# A lower bound from local energies: the π electrons of maleimide

Maleimide (C₄H₃NO₂, SMILES O=C1C=CC(=O)N1, with its heavy atoms numbered from the left). Bond lengths in Å: O1–C2, C5–O6 1.20; C3–C4 1.33. We keep 8 electrons in 7 atom-centred combinations of RHF/6-31G orbitals, and freeze the other 42. They are 1 = p(O1), 2 = p(C2), 3 = p(C3), 4 = p(C4), 5 = p(C5), 6 = p(O6), 7 = p(N). Only the Coulomb integrals (pp|qq) are kept, and the mean field of the others is included in h. Off-diagonal elements of h that are smaller than 30 millihartree are dropped.

H = Σ h_pq E_pq + ½ Σ (pq|rs) (E_pq E_rs − δ_qr E_ps), where E_pq = a†_p↑ a_q↑ + a†_p↓ a_q↓. It is defined by these rounded integrals, in units of 10 millihartree, with h_pq = h_qp and (pq|rs) = (qp|rs) = (rs|pq). Any others are zero.
h11 = −217, h22 = −234, h33 = −201, h44 = −201, h55 = −234, h66 = −217, h77 = −255, h12 = −18, h23 = −12, h27 = −13, h34 = −15, h45 = −12, h56 = −18, h57 = −13
(11|11) = 82, (11|22) = 37, (11|33) = 21, (11|44) = 15, (11|55) = 15, (11|66) = 11, (11|77) = 22, (22|22) = 66, (22|33) = 31, (22|44) = 21, (22|55) = 22, (22|66) = 15, (22|77) = 33, (33|33) = 63, (33|44) = 33, (33|55) = 21, (33|66) = 15, (33|77) = 21, (44|44) = 63, (44|55) = 31, (44|66) = 21, (44|77) = 21, (55|55) = 66, (55|66) = 37, (55|77) = 33, (66|66) = 82, (66|77) = 22, (77|77) = 71

Proved bounds are rounded outwards, and the gaps between them come from the printed numbers. Means, estimates and other approximate numbers below are rounded one at a time, so a list of them can miss its exact total in the last digit, and one that shows as zero may just be small. The bounds and gains that are used to compare choices come from unrounded coefficients, so a proof with rounded ones can differ from them. Choices that are combined are tuned again together, so their gains do not simply add.

The aim is to bound the lowest energy E with four up and four down electrons from below, using only a guess at the sizes of the ground state's amplitudes.

## A trial state

For an upper bound use a Gutzwiller state ψ. Start from the determinant with these molecular orbitals, given as unnormalized combinations of orbitals 1 to 7:
two electrons in each of (50, 21, 2, −5, −3, 1, 0), (1, −3, −5, 2, 21, 50, 0), (−2, 5, −1, −1, 5, −2, 25) and (−1, 10, 50, 50, 10, −1, 0)
Expand it in occupations of the original orbitals, and multiply each term by g_p for every doubly occupied p, with g = (0.45, 0.9, 0.65, 0.65, 0.9, 0.45, 0.65).
Let z1 be the number of electrons in orbital 1 minus one, m1 its up electrons minus its down electrons, and so on. Summing exactly over the determinants of ψ gives, after rounding,
⟨z⟩ ≈ (0.33, −0.18, −0.01, −0.01, −0.18, 0.33, 0.73)
⟨z²⟩ ≈ (0.41, 0.40, 0.32, 0.32, 0.40, 0.41, 0.75)
The off-diagonal elements of h contribute −115.035 to its energy and the rest of H −1062.875, both rounded up, so E ≤ −1177.91.

## One square for each pair of determinants

Choose any positive number u_I for each determinant I. If H connects I and J by the element t, take the vector v = u_J |I⟩ ± u_I |J⟩, with the sign of t. The nonnegative operator |t| v v†/(u_I u_J) has that same element, and has |t| u_J/u_I and |t| u_I/u_J on its diagonal. Subtracting one of these for every such pair leaves a diagonal operator, with the values
e_I = H_II − Σ_J |H_IJ| u_J/u_I, summed over J ≠ I.
So E is at least the lowest of these local energies, which is Barta's inequality. The off-diagonal elements of H are the h_pq, for an electron that moves between p and q. Measure the local energies from −1093, the lowest H_II, and write a determinant by what each orbital holds.

Taking every u = 1 gives Gershgorin's bound.

The lowest local energies are those of these determinants, and of any with the same sum:
|↑↓↑↓↑↓2⟩: 0 − 4·18 − 4·12 − 2·15 − 2·13 = −176
|↑↓↑↓↓↑2⟩: 0 − 4·18 − 2·15 − 2·13 − 2·12 = −152
|20↑↓↑↓2⟩: 13 − 4·18 − 3·13 − 3·12 − 2·15 = −164
So E ≥ −1093 − 176 = −1269. The mean local energy, weighted by u², is about −33.37.
That mean is the energy of u itself when the signs are ignored, so no choice of u can give a bound above it.

## Improving the guess

Raising u for a determinant raises its own local energy and lowers its neighbours'. So u should grow where the local energy is lowest. Take u to be a product of factors g^f, like a Jastrow factor, where each f is a simple function of the occupations. These are the families to try:
- each orbital's charge: z1, z2, z3, z4, z5, z6, z7
- Gutzwiller factors: z1², z2², z3², z4², z5², z6², z7²
- spins across the strong hops: m1 m2, m2 m3, m2 m7, m3 m4, m4 m5, m5 m6, m5 m7
- charges across the strong hops: z1 z2, z2 z3, z2 z7, z3 z4, z4 z5, z5 z6, z5 z7
- both ends of a strong hop charged: z1² z2², z2² z3², z2² z7², z3² z4², z4² z5², z5² z6², z5² z7²
- other pairs of charges: z1 z3, z1 z7, z2 z4, z2 z5, z3 z5, z3 z7, z6 z7
A family is promising if it accounts for much of the variation in the local energy. So each round shows the share of its variance, weighted by u², that a least-squares fit gains from the family. But the bound depends only on the lowest local energies, so a family helps only if it tells those determinants from their neighbours. The last column is the lowest local energy with that family added, when all the g are tuned to make it highest (computed, not proved). We take the best by that column, for up to four rounds. After each choice we tune the g with a preference for values near 1, round them, and then adjust them in steps of 0.01 to raise the bound. That preference, as well as the rounding, can leave the bound below the value in the table.

## Round 1

| family | share of the variance | lowest local energy |
| --- | --- | --- |
| each orbital's charge | 26% | −161.4 |
| Gutzwiller factors | 31% | −142.2 |
| spins across the strong hops | 15% | −142.0 |
| charges across the strong hops | 30% | −154.6 |
| both ends of a strong hop charged | 18% | −157.6 |
| other pairs of charges | 16% | −176.0 |

Take spins across the strong hops. Tuning, rounding and adjusting the g gives
u = 0.88^(m1 m2) · 0.98^(m2 m3) · 1.11^(m2 m7) · 0.78^(m3 m4) · 0.98^(m4 m5) · 0.88^(m5 m6) · 1.11^(m5 m7)

The lowest local energies are those of these determinants, and of any with the same sum, where the ratios are shown rounded:
|20↑↓↑↓2⟩: 13 − 49·0.8624 − 30·0.7644 − 18·1.1596 − 18·1.1136 − 24·0.6727 − 13·1.0204 − 13·0.7954 − 12·0.7800 ≈ −142.22
|20↑↓022⟩: 29 − 54·0.7800 − 36·1.1596 − 36·1.1136 − 26·0.9193 − 26·0.8829 ≈ −141.81
|2020↑↓2⟩: 39 − 61·0.8800 − 36·1.1364 − 24·1.0204 − 15·1.3082 − 15·1.2564 − 13·1.0000 − 13·0.8116 ≈ −142.10
So E ≥ −1093 − 142.22 = −1235.22. The mean local energy, weighted by u², is about −38.03.

## Round 2

| family | share of the variance | lowest local energy |
| --- | --- | --- |
| each orbital's charge | 25% | −123.4 |
| Gutzwiller factors | 19% | −126.5 |
| charges across the strong hops | 36% | −115.7 |
| both ends of a strong hop charged | 11% | −123.1 |
| other pairs of charges | 16% | −110.4 |

Take other pairs of charges. Tuning, rounding and adjusting the g gives
u = 0.71^(m1 m2) · 0.91^(m2 m3) · 0.87^(m2 m7) · 0.74^(m3 m4) · 0.91^(m4 m5) · 0.71^(m5 m6) · 0.92^(m5 m7) · 1.15^(z1 z3) · 1.51^(z1 z7) · 1.04^(z2 z4) · 0.97^(z2 z5) · 1.17^(z3 z5) · 1.07^(z3 z7) · 1.52^(z6 z7)

The lowest local energies are those of these determinants, and of any with the same sum, where the ratios are shown rounded:
|↑↓↑↓↑↓2⟩: 0 − 18·0.9821 − 18·0.9756 − 24·0.4781 − 15·0.6557 − 13·0.7426 − 13·0.7023 − 15·0.5727 − 18·0.4279 − 18·0.4251 − 12·0.5116 − 12·0.4468 ≈ −110.78
|20↑↓↑↓2⟩: 13 − 18·1.0250 − 18·0.9526 − 18·0.8488 − 15·0.8618 − 13·0.7696 − 13·0.7529 − 15·0.5262 − 18·0.4382 − 12·0.6014 − 12·0.5126 − 13·0.4411 − 12·0.4459 ≈ −110.83
|↑20202↓⟩: 56 − 30·1.111 − 13·1.866 − 18·1.269 − 18·1.074 − 18·0.932 − 12·1.073 − 12·0.952 − 12·0.806 − 12·0.715 − 13·0.584 ≈ −110.68
So E ≥ −1093 − 110.83 = −1203.83. The mean local energy, weighted by u², is about −51.61.

## Round 3

| family | share of the variance | lowest local energy |
| --- | --- | --- |
| each orbital's charge | 37% | −107.9 |
| Gutzwiller factors | 10% | −109.4 |
| charges across the strong hops | 47% | −109.2 |
| both ends of a strong hop charged | 5% | −108.4 |

Take each orbital's charge. Tuning, rounding and adjusting the g gives
u = 0.73^(m1 m2) · 0.9^(m2 m3) · 0.85^(m2 m7) · 0.73^(m3 m4) · 0.91^(m4 m5) · 0.72^(m5 m6) · 0.91^(m5 m7) · 1.23^(z1 z3) · 1.38^(z1 z7) · 1.02^(z2 z4) · 0.98^(z2 z5) · 1.17^(z3 z5) · 1.11^(z3 z7) · 1.41^(z6 z7) · 0.99^(z1) · 0.94^(z2) · 0.8^(z3) · 0.94^(z4) · 1.03^(z5) · 1.13^(z6) · 1.23^(z7)

The lowest local energies are those of these determinants, and of any with the same sum, where the ratios are shown rounded:
|↑↓↓↑↑↓2⟩: 0 − 18·1.224 − 18·1.179 − 15·0.944 − 15·0.842 − 13·0.779 − 18·0.558 − 18·0.511 − 13·0.681 ≈ −108.27
|↑↓↓↑022⟩: 13 − 18·1.1553 − 18·0.9867 − 15·1.0046 − 18·0.8170 − 13·0.8437 − 18·0.5695 − 15·0.6549 − 12·0.7999 − 13·0.5048 − 13·0.4486 ≈ −108.37
|20↑↓↑↓2⟩: 13 − 18·1.0472 − 18·0.9933 − 18·0.8483 − 15·0.7873 − 13·0.6588 − 15·0.5605 − 13·0.6444 − 18·0.4322 − 12·0.6283 − 12·0.5455 − 13·0.4057 − 12·0.4194 ≈ −108.33
So E ≥ −1093 − 108.37 = −1201.37. The mean local energy, weighted by u², is about −59.29.

## Round 4

| family | share of the variance | lowest local energy |
| --- | --- | --- |
| Gutzwiller factors | 22% | −104.9 |
| charges across the strong hops | 26% | −106.9 |
| both ends of a strong hop charged | 4% | −106.4 |

Take Gutzwiller factors. Tuning, rounding and adjusting the g gives
u = 0.84^(m1 m2) · 0.89^(m2 m3) · 0.85^(m2 m7) · 0.68^(m3 m4) · 0.89^(m4 m5) · 0.83^(m5 m6) · 0.83^(m5 m7) · 1.07^(z1 z3) · 1.24^(z1 z7) · 1.06^(z2 z4) · 0.98^(z2 z5) · 1.14^(z3 z5) · 1.06^(z3 z7) · 1.25^(z6 z7) · 1.11^(z1) · 0.87^(z2) · 0.82^(z3) · 0.87^(z4) · 0.9^(z5) · 1.15^(z6) · 1.4^(z7) · 0.75^(z1²) · 1.04^(z2²) · 1.03^(z3²) · 1.01^(z4²) · 1.06^(z5²) · 0.75^(z6²) · 0.99^(z7²)

The lowest local energies are those of these determinants, and of any with the same sum, where the ratios are shown rounded:
|↑↓↑↑↓↓2⟩: 0 − 12·1.7464 − 12·1.6320 − 18·0.9225 − 12·1.1788 − 12·1.1766 − 13·0.6274 − 18·0.3686 − 13·0.4051 ≈ −105.47
|20↑↓↓↑2⟩: 13 − 18·1.1605 − 18·1.0840 − 18·0.8586 − 15·0.9007 − 15·0.7014 − 13·0.7752 − 18·0.4737 − 12·0.6300 − 13·0.5282 − 13·0.4230 ≈ −105.42
|20↑↓022⟩: 29 − 18·1.106 − 18·1.088 − 18·0.876 − 18·0.862 − 15·0.712 − 15·0.703 − 12·0.733 − 12·0.725 − 13·0.546 − 13·0.525 − 13·0.432 − 13·0.416 ≈ −105.44
So E ≥ −1093 − 105.47 = −1198.47. The mean local energy, weighted by u², is about −63.83.

## Where the slack is

The bound is about 20.56 below the upper bound. In ψ the squares account for 11.38 of that, and local energies above the lowest for 9.18. A perfect u would make all the local energies equal, and give about −1180.43 (computed, not proved), which is the lowest energy if every off-diagonal element of H is made negative. The rest of the way to E is the price of ignoring the signs, which can't all be favourable around every loop of moves.

## Result

So −1198.47 ≤ E ≤ −1177.91 is proved for this Hamiltonian. The window is 20.56 wide (about 206 millihartree). Diagonalizing in floating point gives E ≈ −1178.69, which isn't part of the proof.

# The same method for the π electrons of maleimide with its C5–O6 bond stretched to 2.25 Å

Maleimide (C₄H₃NO₂, SMILES O=C1C=CC(=O)N1, with its heavy atoms numbered from the left), with its C5–O6 bond stretched from 1.20 to 2.25 Å. Bond lengths in Å: O1–C2 1.20; C3–C4 1.33; C5–N 1.38. We keep 8 electrons in 7 atom-centred combinations of RHF/6-31G orbitals, and freeze the other 42. They are 1 = p(O1), 2 = p(C2), 3 = p(C3), 4 = p(C4), 5 = p(C5), 6 = p(O6), 7 = p(N). Only the Coulomb integrals (pp|qq) are kept, and the mean field of the others is included in h. Off-diagonal elements of h that are smaller than 30 millihartree are dropped.

H = Σ h_pq E_pq + ½ Σ (pq|rs) (E_pq E_rs − δ_qr E_ps), where E_pq = a†_p↑ a_q↑ + a†_p↓ a_q↓. It is defined by these rounded integrals, in units of 10 millihartree, with h_pq = h_qp and (pq|rs) = (qp|rs) = (rs|pq). Any others are zero.
h11 = −210, h22 = −223, h33 = −191, h44 = −186, h55 = −194, h66 = −207, h77 = −238, h12 = −18, h23 = −12, h27 = −13, h34 = −15, h45 = −12, h57 = −13
(11|11) = 82, (11|22) = 38, (11|33) = 21, (11|44) = 15, (11|55) = 15, (11|66) = 9, (11|77) = 22, (22|22) = 67, (22|33) = 31, (22|44) = 21, (22|55) = 22, (22|66) = 12, (22|77) = 33, (33|33) = 63, (33|44) = 33, (33|55) = 21, (33|66) = 12, (33|77) = 21, (44|44) = 63, (44|55) = 31, (44|66) = 15, (44|77) = 21, (55|55) = 64, (55|66) = 23, (55|77) = 33, (66|66) = 79, (66|77) = 16, (77|77) = 71

The aim is to bound the lowest energy E with four up and four down electrons from below, using only a guess at the sizes of the ground state's amplitudes.

## A trial state

For an upper bound use a Gutzwiller state ψ. Start from the determinant with these molecular orbitals, given as unnormalized combinations of orbitals 1 to 7:
two electrons in each of (50, 22, 3, −5, −4, 0, 0), (0, 0, 0, 0, 0, 1, 0), (−3, 8, −5, −1, 16, 0, 50) and (−1, 9, 50, 50, 13, 0, 0)
Expand it in occupations of the original orbitals, and multiply each term by g_p for every doubly occupied p, with g = (0.45, 0.95, 0.6, 0.7, 0.7, 1, 0.7).
Summing exactly over the determinants of ψ gives, after rounding,
⟨z⟩ ≈ (0.26, −0.21, −0.07, 0.02, −0.62, 1.00, 0.63)
⟨z²⟩ ≈ (0.37, 0.39, 0.32, 0.32, 0.65, 1.00, 0.66)
The off-diagonal elements of h contribute −92.298 to its energy and the rest of H −1011.822, both rounded up, so E ≤ −1104.12.

## One square for each pair of determinants

The off-diagonal elements of H are the h_pq, for an electron that moves between p and q. Measure the local energies from −1037, the lowest H_II, and write a determinant by what each orbital holds.

Taking every u = 1 gives Gershgorin's bound.

The lowest local energies are those of these determinants, and of any with the same sum:
|↑↓↑↓022⟩: 0 − 3·13 − 3·12 − 2·18 − 2·15 = −141
|↑↓↑↓↓2↑⟩: 12 − 4·13 − 2·18 − 2·15 − 2·12 = −130
|20↑↓022⟩: 13 − 4·13 − 2·18 − 2·15 − 2·12 = −129
So E ≥ −1037 − 141 = −1178. The mean local energy, weighted by u², is about 15.20.

## Improving the guess

Take u to be a product of factors g^f, like a Jastrow factor, where each f is a simple function of the occupations. These are the families to try:
- each orbital's charge: z1, z2, z3, z4, z5, z6, z7
- Gutzwiller factors: z1², z2², z3², z4², z5², z6², z7²
- spins across the strong hops: m1 m2, m2 m3, m2 m7, m3 m4, m4 m5, m5 m7
- charges across the strong hops: z1 z2, z2 z3, z2 z7, z3 z4, z4 z5, z5 z7
- both ends of a strong hop charged: z1² z2², z2² z3², z2² z7², z3² z4², z4² z5², z5² z7²
- other pairs of charges: z1 z3, z1 z7, z2 z4, z2 z5, z3 z5, z3 z7, z5 z6
The last column is the lowest local energy with that family added, when all the g are tuned to make it highest (computed, not proved).

## Round 1

| family | share of the variance | lowest local energy |
| --- | --- | --- |
| each orbital's charge | 55% | −131.5 |
| Gutzwiller factors | 23% | −119.6 |
| spins across the strong hops | 9% | −116.7 |
| charges across the strong hops | 24% | −123.0 |
| both ends of a strong hop charged | 13% | −122.7 |
| other pairs of charges | 5% | −131.0 |

Take spins across the strong hops. Tuning, rounding and adjusting the g gives
u = 0.91^(m1 m2) · 0.99^(m2 m3) · 0.92^(m2 m7) · 0.76^(m3 m4) · 0.94^(m4 m5) · 1.24^(m5 m7)

The lowest local energies are those of these determinants, and of any with the same sum, where the ratios are shown rounded:
|↑↑↓↓↑2↓⟩: 12 − 24·1.534 − 26·1.241 − 24·1.317 − 26·1.072 ≈ −116.56
|20↑↓022⟩: 13 − 54·0.760 − 18·1.110 − 18·1.088 − 13·1.098 − 13·1.076 − 13·0.858 − 13·0.758 ≈ −116.87
|2020↑2↓⟩: 50 − 51·1.240 − 18·1.194 − 15·1.400 − 15·1.237 − 18·1.011 − 12·1.098 − 12·0.929 ≈ −116.81
So E ≥ −1037 − 116.88 = −1153.88. The mean local energy, weighted by u², is about 12.32.

## Round 2

| family | share of the variance | lowest local energy |
| --- | --- | --- |
| each orbital's charge | 54% | −95.0 |
| Gutzwiller factors | 17% | −106.0 |
| charges across the strong hops | 28% | −93.9 |
| both ends of a strong hop charged | 8% | −97.9 |
| other pairs of charges | 4% | −90.6 |

Take other pairs of charges. Tuning, rounding and adjusting the g gives
u = 0.81^(m1 m2) · 0.91^(m2 m3) · 0.89^(m2 m7) · 0.69^(m3 m4) · 0.85^(m4 m5) · 0.82^(m5 m7) · 1.06^(z1 z3) · 1.19^(z1 z7) · 1.13^(z2 z4) · 1.12^(z2 z5) · 1.45^(z3 z5) · 1.17^(z3 z7) · 0.57^(z5 z6)

The lowest local energies are those of these determinants, and of any with the same sum, where the ratios are shown rounded:
|↑↑↓↓↑2↓⟩: 12 − 24·1.449 − 26·0.820 − 12·1.772 − 13·1.088 − 12·0.576 − 13·0.354 ≈ −91.02
|20↑↓↓2↑⟩: 29 − 13·2.256 − 18·1.524 − 18·1.000 − 15·0.972 − 15·0.678 − 13·0.627 − 12·0.579 − 13·0.413 ≈ −90.98
|2002022⟩: 42 − 30·1.4007 − 36·1.1095 − 26·1.1146 − 24·0.4666 − 26·0.4208 ≈ −91.08
So E ≥ −1037 − 91.09 = −1128.09. The mean local energy, weighted by u², is about 17.95.

## Round 3

| family | share of the variance | lowest local energy |
| --- | --- | --- |
| each orbital's charge | 58% | −85.3 |
| Gutzwiller factors | 3% | −89.1 |
| charges across the strong hops | 39% | −84.8 |
| both ends of a strong hop charged | 1% | −84.5 |

Take both ends of a strong hop charged. Tuning, rounding and adjusting the g gives
u = 0.73^(m1 m2) · 0.92^(m2 m3) · 0.92^(m2 m7) · 0.74^(m3 m4) · 0.88^(m4 m5) · 0.71^(m5 m7) · 1.31^(z1 z7) · 1.13^(z2 z4) · 1.14^(z2 z5) · 1.53^(z3 z5) · 1.31^(z3 z7) · 0.67^(z5 z6) · 1.16^(z1² z2²) · 0.98^(z2² z3²) · 0.89^(z2² z7²) · 0.99^(z3² z4²) · 0.91^(z4² z5²) · 1.31^(z5² z7²)

The lowest local energies are those of these determinants, and of any with the same sum, where the ratios are shown rounded:
|↑↓↑↓022⟩: 0 − 18·1.0355 − 15·0.7163 − 13·0.7531 − 13·0.6890 − 18·0.4643 − 15·0.5251 − 13·0.4497 − 12·0.4441 − 12·0.4231 − 12·0.3785 ≈ −85.16
|↑↑↓↑↓2↓⟩: 12 − 26·1.45340 − 24·0.84083 − 30·0.59311 − 12·1.24573 − 12·0.55921 ≈ −85.42
|2020220⟩: 125 − 26·2.5335 − 36·1.7894 − 30·1.1598 − 24·0.9476 − 24·0.9374 ≈ −85.32
So E ≥ −1037 − 85.43 = −1122.43. The mean local energy, weighted by u², is about 16.69.

## Round 4

| family | share of the variance | lowest local energy |
| --- | --- | --- |
| each orbital's charge | 58% | −82.3 |
| Gutzwiller factors | 4% | −82.3 |
| charges across the strong hops | 49% | −82.8 |

Take Gutzwiller factors. Tuning, rounding and adjusting the g gives
u = 0.76^(m1 m2) · 0.92^(m2 m3) · 0.91^(m2 m7) · 0.75^(m3 m4) · 0.88^(m4 m5) · 0.74^(m5 m7) · 0.89^(z1 z3) · 1.15^(z1 z7) · 1.26^(z2 z4) · 1.25^(z2 z5) · 1.25^(z3 z5) · 1.07^(z3 z7) · 0.75^(z5 z6) · 1.28^(z1² z2²) · 0.87^(z2² z7²) · 1.24^(z3² z4²) · 0.96^(z4² z5²) · 1.48^(z5² z7²) · 0.83^(z1²) · 1.01^(z2²) · 0.81^(z3²) · 0.93^(z4²) · 0.92^(z5²) · 0.98^(z7²)

The lowest local energies are those of these determinants, and of any with the same sum, where the ratios are shown rounded:
|↑↓↓↑022⟩: 0 − 18·1.1086 − 15·0.8540 − 13·0.9485 − 18·0.5365 − 15·0.6258 − 13·0.6082 − 13·0.4602 − 12·0.3842 ≈ −82.64
|2↑↓↑02↓⟩: 24 − 13·1.963 − 18·0.815 − 15·0.869 − 13·0.950 − 13·0.718 − 12·0.768 − 12·0.739 − 12·0.585 − 15·0.441 ≈ −82.63
|2↑0↓↑2↓⟩: 32 − 12·1.7235 − 13·1.4164 − 18·0.9855 − 15·0.9774 − 12·1.1054 − 13·0.7977 − 13·0.6906 − 13·0.4414 − 12·0.3980 ≈ −82.62
So E ≥ −1037 − 82.64 = −1119.64. The mean local energy, weighted by u², is about 13.73.

## Where the slack is

The bound is about 15.52 below the upper bound. In ψ the squares account for 10.58 of that, and local energies above the lowest for 4.94. A perfect u would give about −1107.46 (computed, not proved), which is the lowest energy if every off-diagonal element of H is made negative. The rest of the way to E is the price of ignoring the signs, which can't all be favourable around every loop of moves.

## Result

So −1119.64 ≤ E ≤ −1104.12 is proved for this Hamiltonian. The window is 15.52 wide (about 155 millihartree). Diagonalizing in floating point gives E ≈ −1104.84, which isn't part of the proof.

# The same method for 5 electrons in 4 orbitals of the radical [CH]=C1NN1

The radical C₂H₃N₂ (SMILES [CH]=C1NN1, with its heavy atoms numbered from the left). Bond lengths in Å: C1–H5 1.06. We keep 5 electrons in 4 atom-centred combinations of ROHF/6-31G orbitals of the doublet, and freeze the other 24. They are 1 = sp(C1→H5), 2 = s(H5), 3 = sp(N3), 4 = sp(C1). Only the Coulomb integrals (pp|qq) and the larger exchange integrals (pq|pq) are kept, and the mean field of the others is included in h.

H = Σ h_pq E_pq + ½ Σ (pq|rs) (E_pq E_rs − δ_qr E_ps), where E_pq = a†_p↑ a_q↑ + a†_p↓ a_q↓. It is defined by these rounded integrals, in units of 10 millihartree, with h_pq = h_qp and (pq|rs) = (qp|rs) = (rs|pq). Any others are zero.
h11 = −196, h22 = −149, h33 = −187, h44 = −174, h12 = −45, h14 = −6, h24 = 2, h34 = 2
(11|11) = 83, (11|22) = 51, (11|33) = 18, (11|44) = 55, (22|22) = 83, (22|33) = 14, (22|44) = 35, (33|33) = 76, (33|44) = 21, (44|44) = 54
(14|14) = 6

The aim is to bound the lowest energy E with three up and two down electrons from below, using only a guess at the sizes of the ground state's amplitudes.

## A trial state

For an upper bound use a Gutzwiller state ψ. Start from the determinant with these molecular orbitals, given as unnormalized combinations of orbitals 1 to 4:
two electrons in each of (20, 19, 0, 2) and (0, 0, 20, −1)
one up electron in (0, −2, 1, 20)
Expand it in occupations of the original orbitals, and multiply each term by g_p for every doubly occupied p, with g = (0.95, 0.75, 1, 1).
Summing exactly over the determinants of ψ gives, after rounding,
⟨z⟩ ≈ (0.13, −0.14, 1.00, 0.00)
⟨z²⟩ ≈ (0.43, 0.43, 1.00, 0.01)
The off-diagonal elements of h contribute −88.892 to its energy and the rest of H −561.959, both rounded up, so E ≤ −650.85.

## One square for each pair of determinants

The off-diagonal elements of H are the h_pq, for an electron that moves between p and q, and the exchange integrals (pq|pq), for two opposite spins that change places or a pair that moves. Measure the local energies from −576, the lowest H_II, and write a determinant by what each orbital holds.

Taking every u = 1 gives Gershgorin's bound.

The lowest local energies are those of these determinants, and of any with the same sum:
|↑↓2↑⟩: 0 − 2·45 − 3·2 = −96
|↓↑2↑⟩: 6 − 2·45 − 3·6 − 2 = −104
|202↑⟩: 13 − 2·45 − 6 − 2·2 = −87
So E ≥ −576 − 104 = −680. The mean local energy, weighted by u², is about 9.17.

## Improving the guess

Take u to be a product of factors g^f, like a Jastrow factor, where each f is a simple function of the occupations. These are the families to try:
- each orbital's charge: z1, z2, z3, z4
- Gutzwiller factors: z1², z2², z3², z4²
- each orbital's spin: m1, m2, m3, m4
- spins across the strong hops: m1 m2
- charges across the strong hops: z1 z2
- both ends of a strong hop charged: z1² z2²
- other pairs of charges: z1 z3, z1 z4, z2 z4, z3 z4
- other coupled spins: m1 m4, m2 m4, m3 m4
The last column is the lowest local energy with that family added, when all the g are tuned to make it highest (computed, not proved).

## Round 1

| family | share of the variance | lowest local energy |
| --- | --- | --- |
| each orbital's charge | 78% | −102.1 |
| Gutzwiller factors | 12% | −86.4 |
| each orbital's spin | 1% | −90.8 |
| spins across the strong hops | 12% | −94.9 |
| charges across the strong hops | 31% | −96.2 |
| both ends of a strong hop charged | 2% | −96.2 |
| other pairs of charges | 38% | −95.5 |
| other coupled spins | 0% | −97.6 |

Take Gutzwiller factors. Tuning, rounding and adjusting the g gives
u = 1.04^(z1²) · 0.89^(z2²) · 2.25^(z3²) · 0.24^(z4²)

The lowest local energies are those of these determinants, and of any with the same sum, where the ratios are shown rounded:
|↓↑2↑⟩: 6 − 90·0.9256 − 6·1.0000 − 12·0.2496 − 2·0.1067 ≈ −86.51
|202↑⟩: 13 − 90·1.0804 − 6·0.2308 − 2·0.2697 − 2·0.1067 ≈ −86.37
|↑↓↑2⟩: 49 − 90·0.9256 − 6·4.3333 − 2·9.3750 − 2·3.7083 ≈ −86.47
So E ≥ −576 − 86.52 = −662.52. The mean local energy, weighted by u², is about −5.34.

## Round 2

| family | share of the variance | lowest local energy |
| --- | --- | --- |
| each orbital's charge | 75% | −80.2 |
| each orbital's spin | 4% | −84.0 |
| spins across the strong hops | 6% | −84.9 |
| charges across the strong hops | 70% | −86.2 |
| both ends of a strong hop charged | 0% | −86.2 |
| other pairs of charges | 29% | −78.6 |
| other coupled spins | 4% | −83.9 |

Take other pairs of charges. Tuning, rounding and adjusting the g gives
u = 1.03^(z1²) · 0.8^(z2²) · 2.54^(z3²) · 0.32^(z4²) · 1.22^(z1 z3) · 1.3^(z1 z4) · 1.36^(z2 z4) · 1.3^(z3 z4)

The lowest local energies are those of these determinants, and of any with the same sum, where the ratios are shown rounded:
|↓↑2↑⟩: 6 − 45·1.0053 − 45·0.6754 − 6·1.0000 − 6·0.2702 − 6·0.2379 − 2·0.1260 ≈ −78.93
|↑022⟩: 12 − 45·1.104 − 6·4.108 − 4·4.087 ≈ −78.68
|20↑2⟩: 72 − 90·1.2696 − 2·10.1307 − 4·4.0865 ≈ −78.87
So E ≥ −576 − 78.94 = −654.94. The mean local energy, weighted by u², is about −21.89.

## Round 3

| family | share of the variance | lowest local energy |
| --- | --- | --- |
| each orbital's charge | 49% | −78.6 |
| each orbital's spin | 6% | −76.0 |
| spins across the strong hops | 7% | −77.0 |
| charges across the strong hops | 49% | −78.6 |
| both ends of a strong hop charged | 1% | −78.5 |
| other coupled spins | 6% | −76.0 |

Take each orbital's spin. Tuning, rounding and adjusting the g gives
u = 0.84^(z2²) · 1.81^(z3²) · 0.59^(z4²) · 1.22^(z1 z3) · 1.08^(z1 z4) · 1.11^(z2 z4) · 1.3^(z3 z4) · 0.77^(m1) · 0.75^(m2) · 0.74^(m3) · 2.32^(m4)

The lowest local energies are those of these determinants, and of any with the same sum, where the ratios are shown rounded:
|↓↑2↑⟩: 6 − 45·1.052 − 45·0.707 − 6·0.193 − 6·0.170 − 6·0.110 − 2·0.104 ≈ −76.20
|202↑⟩: 13 − 45·1.00182 − 45·0.95045 − 6·0.18798 − 2·0.16173 − 2·0.08292 ≈ −76.47
|20↑2⟩: 72 − 45·1.256 − 45·1.192 − 2·12.060 − 2·6.415 − 2·0.670 ≈ −76.45
So E ≥ −576 − 76.47 = −652.47. The mean local energy, weighted by u², is about −22.78.

## Round 4

| family | share of the variance | lowest local energy |
| --- | --- | --- |
| each orbital's charge | 52% | −75.9 |
| spins across the strong hops | 0% | −75.9 |
| charges across the strong hops | 52% | −75.9 |
| both ends of a strong hop charged | 0% | −75.9 |
| other coupled spins | 0% | −75.9 |

None of these beats the previous table's best by more than 2 millihartree, so stop.

## Where the slack is

The bound is about 1.62 below the upper bound. In ψ the squares account for 1.22 of that, and local energies above the lowest for 0.40. A perfect u would make all the local energies equal, and give about −651.88 (computed, not proved), which is the lowest energy if every off-diagonal element of H is made negative. The rest of the way to E is the price of ignoring the signs, which can't all be favourable around every loop of moves.

## Result

So −652.47 ≤ E ≤ −650.85 is proved for this Hamiltonian. The window is 1.62 wide (about 16 millihartree). Diagonalizing in floating point gives E ≈ −651.10, which isn't part of the proof.